Sums of squares for a spin-½ chain of period two with XIZ, YY and Z terms

Each cell n ∈ ℤ has two spins ½, with Pauli matrices (Xₙ, Yₙ, Zₙ) and (X′ₙ, Y′ₙ, Z′ₙ), and

H = Σₙ [X′ₙZ′ₙ₊₁ − Y′ₙYₙ₊₁ − 0.5 Z′ₙ].

Bound the ground-state energy per cell, e, by writing H as a constant plus squares.

Bounds are rounded outwards (lower ones down, upper ones up), but values after ≈ are rounded to the nearest. Gaps come from the printed numbers, unless stated otherwise.

Term by term, e ≥ −2.5. Anticommuting terms do better: (X′₁Z′₂ − Y′₁Y₂ − 0.5Z′₁)² = 2.25, so e ≥ −1.5.

A square A†A has a nonnegative mean, and a Pauli string's lies in [−1, 1]. Write ≃ for equality once summed over translates.
A = 3 − Z′₁ − 2Y′₁Y₂ + 2X′₁Z′₂ has A†A = 18 − 6Z′₁ − 12Y′₁Y₂ + 12X′₁Z′₂.
The summand of H is then ≃ (1/12) A†A − 3/2, so e ≥ −3/2 ≈ −1.5000. That does no better than the anticommuting sets.

Matrix-product states of bond dimension χ give e ≤ −1.3421 (χ = 2) and −1.3465 (χ = 4 to 32). The best product state found has −1.2332, which puts the correlation energy at about 0.1133. Gaps to −1.3465 below are fractions of that.

A semidefinite program finds the best squares built from all strings, of limited length, in a window of sites (ordered 1, 1′, 2, …), with leftover terms of H bounded by their size:

most factors | most sites spanned | window | strings | e ≥ | gap | time
1 | 1 | 4 | 13 | −2.00001 | 577% | 0.01 s
1 | 1 | 12 | 37 | −2.00001 | 577% | 0.01 s
2 | 2 | 4 | 40 | −1.50001 | 135% | 0.01 s
2 | 2 | 10 | 112 | −1.392 | 40% | 0.04 s
2 | 3 | 6 | 100 | −1.3525 | 5.3% | 0.05 s
3 | 3 | 4 | 112 | −1.50001 | 135% | 0.03 s
3 | 3 | 6 | 208 | −1.3525 | 5.3% | 0.1 s
2 | 3 | 10 | 184 | −1.3511 | 4.1% | 0.2 s
3 | 3 | 8 | 304 | −1.3509 | 3.9% | 0.4 s
3 | 3 | 12 | 496 | −1.3504 | 3.4% | 3 s
3 | 4 | 6 | 397 | −1.3525 | 5.3% | 0.7 s
4 | 4 | 6 | 640 | −1.3525 | 5.3% | 2 s

So −1.3504 ≤ e ≤ −1.3465. The lower bound comes from the row (3, 3, 12), by a separate certificate that is not printed. The row (3, 3, 8) falls from −1.3509 to −1.3519 when the squares may not use X′ₙ anywhere, −1.3517 without X′ₙYₙ₊₁, −1.3515 without Z′ₙ, −1.35111 without Yₙ, −1.3511 without Y′ₙ and −1.3511 without Z′ₙYₙ₊₁. Dropping the identity or Y′ₙYₙ₊₁ alone widens its unrounded gap by under 2%. Other strings, which it uses no more than these, were not tested.

uncertified mean | best row's optimum | trial state
X′ₙZ′ₙ₊₁ | −0.410 | −0.399
Y′ₙYₙ₊₁ | 0.711 | 0.713
Z′ₙ | 0.459 | 0.469